Model of an ion on its second red and first blue sidebands with a Kerr term: seventh level of a sector

A doublet (σz = ±1, σ₊ = σ₋† = |↑⟩⟨↓|) couples to an untruncated oscillator a. In units of a's quantum,
H = a†a + 0.5σz + 0.25a†²a² + 0.2(a²σ₊ + a†²σ₋) + 0.4(a†σ₊ + aσ₋).
Enclose the seventh-lowest eigenvalue E among the states that H connects to |0,↓⟩ (no quanta).

Bounds are rounded outwards (lower ones down, upper ones up). Gaps and percentage errors come from the printed numbers.

a²σ₊ annihilates |0,↓⟩, and a†σ₊ and a†²σ₋ alternately generate |0,↓⟩, |1,↑⟩, |3,↓⟩, |4,↑⟩, |6,↓⟩, …. In this chain d(n) = ⟨n|H|n⟩ and β(n) = ⟨n−1|H|n⟩², counting sites from 0.
|3j,↓⟩: d(2j) = 3j − 0.5 + 0.25(3j)(3j−1) = 2.25j² + 2.25j − 0.5, β(2j) = 0.04(3j)(3j−1).
|3j+1,↑⟩: d(2j+1) = (3j+1) + 0.5 + 0.25(3j+1)(3j) = 2.25j² + 3.75j + 1.5, β(2j+1) = 0.16(3j+1).
Thus d = −0.5, 1.5, 4, 7.5, 13, 18, 26.5, 33, … and β = 0, 0.16, 0.24, 0.64, 1.2, 1.12, 2.88, 1.6, ….

For any weight q > 0, a link can lower the energy by at most qψ(n)² + (β/q)ψ(n−1)², by a completed square. So H ≥ diag R, with R(n) = d(n) − q(n) − β(n+1)/q(n+1) and q(0) = 0. For the tail, q(2j) = 1.25(3j) and q(2j+1) = 0.5(3j+1) give
R(2j) = 2.25j² + 2.25j − 0.5 − 1.25(3j) − 0.32 = 2.25j² − 1.5j − 0.82,
R(2j+1) = 2.25j² + 3.75j + 1.5 − 0.5(3j+1) − 0.032(3j+2) = 2.25j² + 2.154j + 0.936.
Beyond site 9, R(n) ≥ R(10) = 47.93 ≥ x = 26.577, so there the pivots of H − x, eliminated inwards by p(n) = d(n) − x − β(n+1)/p(n+1), are at least q(n). From q(10) = 18.75, rounding down:
p(9): 25.923 − 8.4/18.75 → 25.475
p(8): 17.923 − 2.08/25.475 → 17.841
p(7): 6.423 − 5.28/17.841 → 6.127
p(6): −0.077 − 1.6/6.127 → −0.339
p(5): −8.577 + 2.88/0.339 → −0.082
p(4): −13.577 + 1.12/0.082 → 0.081
p(3): −19.077 − 1.2/0.081 → −33.892
p(2): −22.577 + 0.64/33.892 → −22.559
p(1): −25.077 + 0.24/22.559 → −25.067
p(0): −27.077 + 0.16/25.067 → −27.071
With six negative pivots, Sylvester's law of inertia allows at most six levels below x, so E ≥ 26.577.

Cutting the chain after site 9 can only raise each level (Ritz). At x = 26.579, rounding up:
p(9): 25.921 → 25.921
p(8): 17.921 − 2.08/25.921 → 17.841
p(7): 6.421 − 5.28/17.841 → 6.126
p(6): −0.079 − 1.6/6.126 → −0.34
p(5): −8.579 + 2.88/0.34 → −0.108
p(4): −13.579 + 1.12/0.108 → −3.208
p(3): −19.079 + 1.2/3.208 → −18.704
p(2): −22.579 + 0.64/18.704 → −22.544
p(1): −25.079 + 0.24/22.544 → −25.068
p(0): −27.079 + 0.16/25.068 → −27.072
Seven are negative, so E < 26.579.

Likewise, with more digits and enough sites to converge, for levels 1 to 8:
level | uncoupled | lower | upper
1 | −0.5 | −0.5790 | −0.5789
2 | 1.5 | 1.4811 | 1.4812
3 | 4 | 3.9154 | 3.9155
4 | 7.5 | 7.4657 | 7.4658
5 | 13 | 12.9880 | 12.9881
6 | 18 | 17.8954 | 17.8955
7 | 26.5 | 26.5778 | 26.5779
8 | 33 | 32.8061 | 32.8062
Levels 1 and 2 stay at least 2.06 apart.

Levels 6 to 8 have the mean spacing D ≈ 7.46. Each row is a separate certificate, whose pivots keep more digits than the worked ones.
last site kept | lower (pivots) | upper (chain cut there) | gap/D | time
6 | 26.52 | 26.83 | 0.042 | 3 ms
7 | 26.575 | 26.590 | 0.0020 | 4 ms
8 | 26.57769 | 26.57791 | 2.9e-5 | 4 ms
9 | 26.57785023 | 26.57785116 | 1.2e-7 | 4 ms
10 | 26.5778507275 | 26.5778507310 | 4.7e-10 | 4 ms

The uncertified eigenvector's largest weights are 92.3% on |9,↓⟩, 3.9% on |10,↑⟩ and 3.7% on |7,↑⟩, with ⟨a†a⟩ ≈ 8.97 and ⟨σz⟩ ≈ −0.848. Second-order perturbation theory about site 6 gives 26.5 + 2.88/8.5 − 1.6/6.5 ≈ 26.593, which is too high by 0.20% of D.